The vorticity at which a superconducting disc nucleates in a non-uniform field

The linearized Ginzburg–Landau operator H = (−i∇ − A)² − 16r² acts on the continuum disc r < 1, with ∂ψ/∂r = −2ψ at r = 1. The field is B = 2 + 12r², plus a line of 0.5 flux quanta at the centre, where ψ vanishes, so A_φ = 0.5/r + r + 3r³. Which angular factor e^(imφ) has the lowest level E, and what is E?

Bounds are rounded outwards (lower ones down, upper ones up). Gaps come from the printed numbers.

The enclosed flux is Φ = 0.5 + r² + 3r⁴ quanta, and sector m has the potential (m − Φ)²/r² − 16r². Since 0.5 ≤ Φ ≤ 4.5, any m < 0 or m > 5 has a higher potential everywhere than the nearer of those two, and can't be lowest. Put x = r² and write the radial function as r^|m − 0.5| f(x). For f > 0 obeying the boundary conditions, a sector's lowest level lies within the range of Hf/f (Barta). When its numerator and denominator are expanded in x^j(1 − x)^(n − j), with n the larger degree, Hf/f is a weighted mean of the ratios of their coefficients. Numerical solutions suggest separating the sectors at −1.219.

m = 1: Hf = −4x f″ − 6f′ − (1 + 18x − 6x² − 9x³)f, with f′(1) = −(5/4)f(1).
  f = 179 + 7x − 162x² + 26x³ + 52x⁴ + 7x⁵ − 36x⁶ + 18x⁷ − 3x⁸, f′ = 7 − 324x + 78x² + 208x³ + 35x⁴ − 216x⁵ + 126x⁶ − 24x⁷,
  Hf/f = (−221 + 11x + 18x² + 799x³ − 2199x⁴ + 3371x⁵ − 3324x⁶ + 1956x⁷ − 474x⁸ − 162x⁹ + 144x¹⁰ − 27x¹¹)/(179 + 7x − 162x² + 26x³ + 52x⁴ + 7x⁵ − 36x⁶ + 18x⁷ − 3x⁸).
The ratios are −221/179 ≈ −1.235, −2420/1976 ≈ −1.225, −12027/9753 ≈ −1.233, −35009/28418 ≈ −1.232, −66769/54338 ≈ −1.229, −87930/71659 ≈ −1.227, −81595/66604 ≈ −1.225, −53486/43711 ≈ −1.224, −24324/19892 ≈ −1.223, −7342/5992 ≈ −1.225, −1332/1078 ≈ −1.236, −108/88 ≈ −1.227, all below −1.219.

m = 0: Hf = −4x f″ − 6f′ + (1 − 12x + 6x² + 9x³)f, with f′(1) = −(5/4)f(1).
  f = 9 − 5x, f′ = −5,
  Hf/f = (39 − 113x + 114x² + 51x³ − 45x⁴)/(9 − 5x).
The ratios are 39/9 ≈ 4.33, 43/31 ≈ 1.39, 9/39 ≈ 0.23, 96/21 ≈ 4.57, 46/4 ≈ 11.50, all above −1.219.

m = 2: Hf = −4x f″ − 10f′ − (3 + 24x − 6x² − 9x³)f, with f′(1) = −(7/4)f(1).
  f = 452 − 81x − 382x² + 99x³ + 141x⁴ − 36x⁵ − 50x⁶ + 30x⁷ − 5x⁸, f′ = −81 − 764x + 297x² + 564x³ − 180x⁴ − 300x⁵ + 210x⁶ − 40x⁷,
  Hf/f = (−546 + 91x + 456x² + 45x³ − 1140x⁴ + 2880x⁵ − 4389x⁶ + 3683x⁷ − 1329x⁸ − 150x⁹ + 240x¹⁰ − 45x¹¹)/(452 − 81x − 382x² + 99x³ + 141x⁴ − 36x⁵ − 50x⁶ + 30x⁷ − 5x⁸).
The ratios are −546/452 ≈ −1.208, −5915/4891 ≈ −1.209, −28664/23668 ≈ −1.211, −81846/67596 ≈ −1.211, −153624/126621 ≈ −1.213, −198678/163449 ≈ −1.216, −180393/148519 ≈ −1.215, −115426/95123 ≈ −1.213, −51133/42146 ≈ −1.213, −14928/12321 ≈ −1.212, −2592/2142 ≈ −1.210, −204/168 ≈ −1.214, all above −1.219.

m = 3: Hf = −4x f″ − 14f′ − (5 + 30x − 6x² − 9x³)f, with f′(1) = −(9/4)f(1).
  f = 14 − 6x − 9x² + 5x³, f′ = −6 − 18x + 15x²,
  Hf/f = (14 − 66x − 21x² + 335x³ − 258x⁴ − 51x⁵ + 45x⁶)/(14 − 6x − 9x² + 5x³).
The ratios are 14/14 ≈ 1.00, 18/78 ≈ 0.23, −141/171 ≈ −0.82, −129/189 ≈ −0.68, 171/111 ≈ 1.54, 108/33 ≈ 3.27, −2/4 ≈ −0.50, all above −1.219.

m = 4: Hf = −4x f″ − 18f′ − (7 + 36x − 6x² − 9x³)f, with f′(1) = −(11/4)f(1).
  f = 19 − 19x + 4x², f′ = −19 + 8x,
  Hf/f = (209 − 727x + 770x² − 87x³ − 147x⁴ + 36x⁵)/(19 − 19x + 4x²).
The ratios are 209/19 ≈ 11.00, 318/76 ≈ 4.18, −48/118 ≈ −0.41, −49/88 ≈ −0.56, 126/31 ≈ 4.06, 54/4 ≈ 13.50, all above −1.219.

m = 5: Hf = −4x f″ − 22f′ − (9 + 42x − 6x² − 9x³)f, with f′(1) = −(13/4)f(1).
  f = 22 − 23x + 5x², f′ = −23 + 10x,
  Hf/f = (308 − 977x + 1053x² − 150x³ − 177x⁴ + 45x⁵)/(22 − 23x + 5x²).
The ratios are 308/22 ≈ 14.00, 563/87 ≈ 6.47, 225/133 ≈ 1.69, 227/97 ≈ 2.34, 314/33 ≈ 9.52, 102/4 ≈ 25.50, all above −1.219.

So the ground state has m = 1. Polynomials fitted to flatten Hf/f about the numerical energies, checked exactly, for it and for m = 2, which lies about 0.0153 higher:
degree | E ≥ | E ≤ | m = 2 level ≥ | ≤ | E's gap/splitting | seconds
3 | −1.53 | −0.90 | −1.8 | −0.6 | 41 | 0.01
4 | −1.37 | −1.09 | −1.38 | −1.04 | 18 | 0.01
6 | −1.2314 | −1.2248 | −1.2160 | −1.2095 | 0.43 | 0.02
8 | −1.228123 | −1.228052 | −1.212788 | −1.212728 | 0.0046 | 0.03
11 | −1.22808777 | −1.22808756 | −1.21275776 | −1.21275752 | 1.4e-5 | 0.06
15 | −1.228087665738 | −1.228087665725 | −1.212757640236 | −1.212757640221 | 8.5e-10 | 0.08

The candidate sectors' lowest levels are about 3.634 (m = 0), −1.2281 (m = 1), −1.2128 (m = 2), 0.673 (m = 3), 4.522 (m = 4) and 10.386 (m = 5).

The lowest sector as B is scaled, with the flux line fixed:
factor | m | lower | upper
0.3 | 1 | −3.7865 | −3.7864
0.55 | 1 | −3.3525 | −3.3524
0.85 | 1 | −2.0946 | −2.0945
1 | 1 | −1.2281 | −1.2280
1.1 | 2 | −0.8412 | −0.8411